Is the CCSD density matrix that of any state? Acetyl fluoride (C₂H₃FO) with C2–O at 2 Å, (10e, 10o)

The model geometry is Cs, with these bond lengths in Å: C1–C2 1.48; C2–F 1.37; C2–O 1.18; C1–H1, C1–H2 1.09; C1–H3 1.09. Angles: F–C2–C1 110°, O–C2–C1 131°, H3–C1–C2 110°, H1–C1–C2 109°. Dihedrals: H1–C1–C2–F 59°, H3–C1–C2–F 180°, O–C2–C1–H3 0°. From there C2–O is set to 2 Å, the pieces moving rigidly. H is the Coulomb Hamiltonian of 10 electrons in the 10 natural orbitals of a ¹A′ CASSCF/cc-pVDZ solution, with 11 inner orbitals (10 a′, 1 a″) kept full. This finite model is defined by its integrals in double precision, and its lower bounds say nothing about the continuum.

Orbitals (Cs labels; main atomic weights):
1 (a′): σ(C1–H1, C1–H2); H1/H2 1s 43%, C1 2p 34%
2 (a″): σ(C1–H1, C1–H2); C1 2p 56%, H1/H2 1s 41%
3 (a′): σ(C2–F); F 2p 69%, C2 2p 20%
4 (a′): σ(C2–O); O 2p 53%, C2 2p 29%
5 (a″): π(C2–O); O 2p 64%, C2 2p 34%
6 (a″): π*(C2–O); C2 2p 57%, O 2p 36%
7 (a′): σ*(C2–O); O 2p 46%, C2 2p 28%
8 (a′): σ*(C2–F); C2 2p 48%, F 2p 21%, non-valence 11%
9 (a′): σ*(C1–H1, C1–H2); H1/H2 1s 51%, C1 2s 24%
10 (a″): σ*(C1–H1, C1–H2); H1/H2 1s 54%, C1 2p 41%

The determinant Φ with occupations |2222200000⟩ lies at −251.4308 hartree. E is H's lowest singlet eigenvalue, in millihartree (mEh) from there, and −E will be called the correlation energy. Which positivity conditions do the CCSD moments break, and does that take the CCSD energy below E?

Energy bounds are rounded outwards (lower ones down, upper ones up), and the Hartree–Fock, MP2, CCSD and CCSD(T) energies towards E. The bounds' gaps, and the percentages that follow, come from the printed numbers.

⟨H⟩ is linear in the one- and two-electron density matrices (the moments), so its minimum under conditions that every state obeys is a lower bound, here certified in interval arithmetic. The minimizing moments are called the optimum. With annihilators a, occupations n = a†a and their total N, ⟨B†B⟩ ≥ 0 for any linear combination B of monomials aa (D), a†a† (Q) or a†a (G). For aaa (T1) or a†aa (T2), the three-electron terms cancel in ⟨B†B + BB†⟩ ≥ 0. The moments are spin-invariant, and obey the sum rules ⟨X(N − 10)⟩ = ⟨XS_z⟩ = 0 for X = 1 or a†a.

Full CI (9,772 ¹A′ functions) gives a state Ψ with the leading weights |2222200000⟩ 0.681, |2222020000⟩ 0.131, |2221111000⟩ 0.072, |2220202000⟩ 0.045, |2220022000⟩ 0.028, |2202200200⟩ 0.0068. Ψ proves E ≤ −283.28 and is numerically exact, so a lower bound's gap to that is its own slack. MP2, CCSD (iterated from the CISD amplitudes) and CCSD(T) are floating-point values for the same H, on the restricted Hartree–Fock solution that Φ relaxes to. Its HOMO–LUMO gap is 0.51 hartree. In mEh from Φ, it lies at −93.40, MP2 at −158.93, CCSD at −268.93 and CCSD(T) at −290.02. Counted from Hartree–Fock, as is usual, the correlation energy would be only 189.88 mEh, and the shares of −E below would be 1.5 times as large.

The CCSD moments are symmetrized matrix elements between its left (Λ) and right states. They obey the sum rules and give its energy, but since the two states differ, squares need not be positive. Like the optima, they are uncertified. In this selection, n with no arrow counts both spins, and S is an orbital's spin.
rounded mean of | Ψ | CCSD | DQG+T1+T2 | DQG
n₁ | 1.983 | 1.983 | 1.983 | 1.980
n₂ | 1.980 | 1.981 | 1.980 | 1.976
n₃ | 1.975 | 1.977 | 1.975 | 1.971
n₄ | 1.763 | 1.815 | 1.754 | 1.765
n₅ | 1.580 | 1.812 | 1.596 | 1.623
n₆ | 0.418 | 0.176 | 0.402 | 0.370
n₇ | 0.241 | 0.199 | 0.250 | 0.247
n₈ | 0.024 | 0.023 | 0.024 | 0.028
n₉ | 0.018 | 0.018 | 0.018 | 0.020
n₁₀ | 0.018 | 0.018 | 0.018 | 0.022
a†₆↑a†₆↓a₅↓a₅↑ | −0.343 | −0.203 | −0.332 | −0.327
a†₇↑a†₇↓a₄↓a₄↑ | −0.244 | −0.170 | −0.248 | −0.253
a†₈↑a†₈↓a₃↓a₃↑ | −0.098 | −0.098 | −0.098 | −0.104
S₄·S₅ | −0.055 | −0.090 | −0.057 | −0.056
S₆·S₇ | −0.055 | −0.090 | −0.057 | −0.050

An eigenvalue is the least value of a condition's mean square over B with coefficients of norm 1. For the CCSD moments:
condition | eigenvalue | its operator B
D | −0.031 | 0.94 a₆↓a₆↑ + 0.18 a₅↓a₅↑ − 0.17 a₆↓a₅↑ + 0.17 a₆↑a₅↓ + …
Q | −0.031 | 0.93 a†₅↑a†₅↓ + 0.19 a†₆↑a†₆↓ + 0.17 a†₅↑a†₆↓ − 0.17 a†₅↓a†₆↑ + 0.12 a†₇↑a†₇↓ + …
G | −0.060 | 0.53 a†₅↑a₆↑ + 0.53 a†₅↓a₆↓ + 0.42 a†₄↑a₇↑ + 0.42 a†₄↓a₇↓ − 0.13 n₆↑ + …
T1 | −0.050 | 0.52 a₇↑a₅↓a₅↑ + 0.50 a₆↓a₅↑a₄↑ − 0.49 a₆↓a₆↑a₄↑ − 0.31 a₆↑a₅↓a₄↑ + 0.22 a₇↑a₆↑a₅↓ + …
T2 | −0.098 | 0.45 a†₄↓a₇↓a₅↑ − 0.39 n₆↑a₅↑ + 0.31 a†₄↑a₇↑a₅↑ + 0.31 a†₅↓a₆↓a₅↑ − 0.28 n₆↓a₅↑ + …

CCSD violates D, for example on orbitals 5 [π(C2–O)] and 6 [π*(C2–O)]. Take B₁ = a₅↓a₅↑ and B₂ = a₆↓a₆↑.
rounded mean of | Ψ | CCSD
B₁†B₁ = n₅↑n₅↓ | 0.751 | 0.844
B₂†B₂ = n₆↑n₆↓ | 0.170 | 0.026
B₁†B₂ = a†₅↑a†₅↓a₆↓a₆↑ | −0.343 | −0.203
In the last column the cross term's size exceeds the Cauchy–Schwarz limit √(0.844×0.026) = 0.148. For B = B₁ + 3B₂, ⟨B†B⟩ = 0.844 + 9×0.026 − 6×0.203 = −0.140, against 0.223 in Ψ.

CCSD violates Q, for example on orbitals 4 [σ(C2–O)], 5 [π(C2–O)], 6 [π*(C2–O)] and 7 [σ*(C2–O)]. Take B₁ = a†₄↑a†₆↑ and B₂ = a†₅↑a†₇↑.
rounded mean of | Ψ | CCSD
B₁†B₁ = (1−n₄↑)(1−n₆↑) = 1 − n₄↑ − n₆↑ + n₄↑n₆↑ | 0.068 | 0.067
B₂†B₂ = (1−n₅↑)(1−n₇↑) = 1 − n₅↑ − n₇↑ + n₅↑n₇↑ | 0.158 | 0.062
B₁†B₂ = a₆↑a₄↑a†₅↑a†₇↑ = a†₅↑a†₇↑a₆↑a₄↑ | 0.081 | 0.085
In the last column the cross term's size exceeds the Cauchy–Schwarz limit √(0.067×0.062) = 0.064. For B = B₁ − B₂, ⟨B†B⟩ = 0.067 + 0.062 − 2×0.085 = −0.041, against 0.064 in Ψ.

CCSD violates G, for example on orbitals 4 [σ(C2–O)], 5 [π(C2–O)], 6 [π*(C2–O)] and 7 [σ*(C2–O)]. Take B₁ = a†₄↑a₇↑ and B₂ = a†₅↑a₆↑.
rounded mean of | Ψ | CCSD
B₁†B₁ = (1−n₄↑)n₇↑ = n₇↑ − n₄↑n₇↑ | 0.100 | 0.070
B₂†B₂ = (1−n₅↑)n₆↑ = n₆↑ − n₅↑n₆↑ | 0.190 | 0.065
B₁†B₂ = a†₇↑a₄↑a†₅↑a₆↑ = −a†₅↑a†₇↑a₆↑a₄↑ | −0.081 | −0.085
In the last column the cross term's size exceeds the Cauchy–Schwarz limit √(0.070×0.065) = 0.067. For B = B₁ + B₂, ⟨B†B⟩ = 0.070 + 0.065 − 2×0.085 = −0.035, against 0.128 in Ψ.

CCSD violates T1, for example on orbitals 4 [σ(C2–O)], 5 [π(C2–O)], 6 [π*(C2–O)] and 7 [σ*(C2–O)]. Take B₁ = a₇↓a₇↑a₅↑ and B₂ = a₇↑a₆↑a₄↓ (braces are anticommutators).
rounded mean of | Ψ | CCSD
{B₁†, B₁} = n₅↑n₇↑n₇↓ + (1−n₅↑)(1−n₇↑)(1−n₇↓) = 1 − n₅↑ − n₇↑ − n₇↓ + n₅↑n₇↑ + n₅↑n₇↓ + n₇↑n₇↓ | 0.184 | 0.045
{B₂†, B₂} = n₄↓n₆↑n₇↑ + (1−n₄↓)(1−n₆↑)(1−n₇↑) | 0.003 | −0.002
{B₁†, B₂} = −[n₇↑ + (1−n₇↑)]a†₅↑a†₇↓a₆↑a₄↓ = −a†₅↑a†₇↓a₆↑a₄↓ | −0.005 | −0.043
The last column's −0.002 for B₂ is already impossible, and the cross term makes it worse. For B = B₁ + B₂, ⟨B†B + BB†⟩ = 0.045 − 0.002 − 2×0.043 = −0.043, against 0.177 in Ψ.

CCSD violates T2, for example on orbitals 4 [σ(C2–O)], 5 [π(C2–O)], 6 [π*(C2–O)] and 7 [σ*(C2–O)]. Take B₁ = a†₇↓a₆↑a₄↑ and B₂ = a†₄↓a₅↑a₄↑.
rounded mean of | Ψ | CCSD
{B₁†, B₁} = n₄↑n₆↑(1−n₇↓) + (1−n₄↑)(1−n₆↑)n₇↓ = n₇↓ + n₄↑n₆↑ − n₄↑n₇↓ − n₆↑n₇↓ | 0.184 | 0.046
{B₂†, B₂} = n₄↑(1−n₄↓)n₅↑ + (1−n₄↑)n₄↓(1−n₅↑) | 0.003 | −0.003
{B₁†, B₂} = [n₄↑ + (1−n₄↑)]a†₄↓a†₆↑a₇↓a₅↑ = a†₄↓a†₆↑a₇↓a₅↑ | 0.005 | 0.043
The last column's −0.003 for B₂ is already impossible, and the cross term makes it worse. For B = B₁ − B₂, ⟨B†B + BB†⟩ = 0.046 − 0.003 − 2×0.043 = −0.043, against 0.177 in Ψ.

The lower bounds L are:
conditions | L | gap over −E | seconds
DQ | −1911.68 | 575% | 1.2
DQG | −303.79 | 7.2% | 1.3
DQG+T1 | −291.65 | 3.0% | 3.3
DQG+T1+T2 | −286.43 | 1.1% | 39
Each comes with an identity ⟨H⟩ − L = a sum of squares, which holds for any moments that obey the sum rules. Split by condition, the certificates found give, in mEh:
certificate | moments | D | Q | G | T1 | T2 | rounding | ⟨H⟩ − L
DQ | Ψ | 921.46 | 706.93 | – | – | – | 0.01 | 1628.40
DQ | CCSD | 880.43 | 762.32 | – | – | – | 0.00 | 1642.75
DQG | Ψ | 2.05 | 2.95 | 15.50 | – | – | 0.01 | 20.51
DQG | CCSD | 1.85 | 4.22 | 28.79 | – | – | 0.00 | 34.86
DQG+T1 | Ψ | 0.73 | 0.87 | 3.90 | 2.86 | – | 0.01 | 8.37
DQG+T1 | CCSD | 1.20 | 0.74 | 15.43 | 5.34 | – | 0.01 | 22.72
DQG+T1+T2 | Ψ | 0.08 | 0.16 | 1.29 | 0.07 | 1.54 | 0.01 | 3.15
DQG+T1+T2 | CCSD | 0.46 | 1.49 | 8.25 | 1.11 | 6.18 | 0.01 | 17.50

CCSD is at least 14.35 mEh above E (about 5.1% of −E), although no state has its moments. Only DQG+T1+T2 shows that CCSD(T) is below E, and puts it at least 3.59 mEh below (about 1.3% of −E). MP2 is at least 124.35 mEh above E (about 44% of −E).